An electron and a repulsive charge in a disc with a harmonic potential: local-energy bounds

In effective atomic units, H = −½∇² + 1/r + 32r² acts in the 2D continuum region r < 0.5, with ψ = 0 at r = 0.5. States go as e^(imφ). Bound E, the second level with m = 0, from both sides. Levels are counted within that sector.

Bounds, including intermediate ones, are rounded outwards (lower ones down, upper ones up). Gaps and shortfalls come from the printed numbers.

Since 1/r + 32r² ≥ 6, and the second level without it is at least 60.94, E ≥ 66.94.

Put r = ½x and write the radial function as f(x). On 0 < x < 1,
  Hf = [−2x f″ − 2f′ + (2 + 8x³)f]/x.
The boundary condition is f(1) = 0. Any such f with one simple node and a bounded local energy e = Hf/f is the second eigenfunction of H − e, with eigenvalue 0, so E lies between the extremes of e. The node is put at x = 5/11. For e to stay finite, f needs f′(0) = f(0) (the cusp), f″(1) = −f′(1) and f″(5/11) = −(11/5)f′(5/11).

Degree 5 allows:
  f = (1 − x)(5 − 11x)(250 + 1050x − 306x² − 517x³) = 1250 + 1250x − 15580x² + 13861x³ + 4906x⁴ − 5687x⁵,
  f′ = 1250 − 31160x + 41583x² + 19624x³ − 28435x⁴,
  f″ = −31160 + 83166x + 58872x² − 113740x³,
  x·Hf = 127140x − 280658x² − 119270x³ + 304162x⁴ − 136014x⁵ + 110888x⁶ + 39248x⁷ − 45496x⁸,
  e = (25428 + 25238x + 966x² + 8400x³ − 2448x⁴ − 4136x⁵)/(250 + 1050x − 306x² − 517x³).
Expand both polynomials in x^j(1 − x)^(5 − j):
j | numerator | denominator | ratio
0 | 25428 | 250 | 101.7
1 | 152378 | 2300 | 66.3
2 | 356198 | 6394 | 55.7
3 | 417006 | 7365 | 56.6
4 | 245342 | 3498 | 70.1
5 | 53448 | 477 | 112.1
The denominators are positive, so f has no other zero and e is a weighted mean of the ratios. Rows 2 and 5 prove 55.7 ≤ E ≤ 112.1.

Degree 8 does better:
  f = (1 − x)(5 − 11x)(250 + 1050x + 644x² − 1267x³ − 2340x⁴ + 2980x⁵ − 858x⁶) = 1250 + 1250x − 10830x² − 5089x³ + 15656x⁴ + 38403x⁵ − 77710x⁶ + 46508x⁷ − 9438x⁸,
  f′ = 1250 − 21660x − 15267x² + 62624x³ + 192015x⁴ − 466260x⁵ + 325556x⁶ − 75504x⁷,
  f″ = −21660 − 30534x + 187872x² + 768060x³ − 2331300x⁴ + 1953336x⁵ − 528528x⁶,
  x·Hf = 89140x + 69942x² − 501170x³ − 1878838x⁴ + 5585286x⁵ − 4753916x⁶ + 1426328x⁷ + 288348x⁸ − 621680x⁹ + 372064x¹⁰ − 75504x¹¹,
  e = (17828 + 71038x + 87866x² − 250880x³ + 120936x⁴ − 11852x⁵ − 18720x⁶ + 23840x⁷ − 6864x⁸)/(250 + 1050x + 644x² − 1267x³ − 2340x⁴ + 2980x⁵ − 858x⁶).
Expand both polynomials in x^j(1 − x)^(8 − j):
j | numerator | denominator | ratio
0 | 17828 | 250 | 71.31
1 | 213662 | 3050 | 70.05
2 | 1084316 | 14994 | 72.32
3 | 2766482 | 38647 | 71.58
4 | 3918816 | 55235 | 70.95
5 | 3205110 | 44580 | 71.90
6 | 1471512 | 20082 | 73.28
7 | 347274 | 4743 | 73.22
8 | 33192 | 459 | 72.31
Rows 1 and 6 prove 70.05 ≤ E ≤ 73.28. Subdivision sharpens that to 70.96 ≤ E ≤ 72.86, with e least near x = 0.06.

The next level in the sector is Δ ≈ 89.9 higher. Polynomials that share a numerical solution's node, near x = 0.4524, are fitted to flatten e about its energy. Checked exactly, they give:
degree | lower | upper | gap/Δ | seconds
7 | 69.7 | 73.5 | 0.042 | 0.01
9 | 71.80 | 72.00 | 0.0022 | 0.02
11 | 71.9105 | 71.9158 | 5.9e-5 | 0.03
13 | 71.91328 | 71.91340 | 1.3e-6 | 0.04
16 | 71.913343509 | 71.913343578 | 7.7e-10 | 0.06

At E ≈ 71.91 the eigenfunction's series begins 1 + x − 8.74x² − 4.97x³ + 19.6x⁴ + 8.09x⁵, and f/1250 begins 1 + x − 8.66x² − 4.07x³ + 12.5x⁴ + 30.7x⁵. The printed f of degree 8 has ⟨r⟩ ≈ 0.2397, against 0.2402 for the eigenfunction (both uncertified). Its bounds are 0.021 Δ apart, while its mean energy is only 7.2e-6 Δ below E (from unrounded values). With the node held at 5/11, the fit of degree 16 gives only 71.0 ≤ E ≤ 72.7, a gap of 0.019 Δ. The comparison bound falls short of the best upper bound by 0.055 Δ (potential's minimum).

Local-energy bounds on the lowest level at four values of m:
m | lower | upper
0 | 20.031 | 20.032
1 | 36.131 | 36.132
2 | 59.464 | 59.465
3 | 88.258 | 88.259
So E lies above the lowest levels of m = 0, 1 and 2, and below every level of m = 3.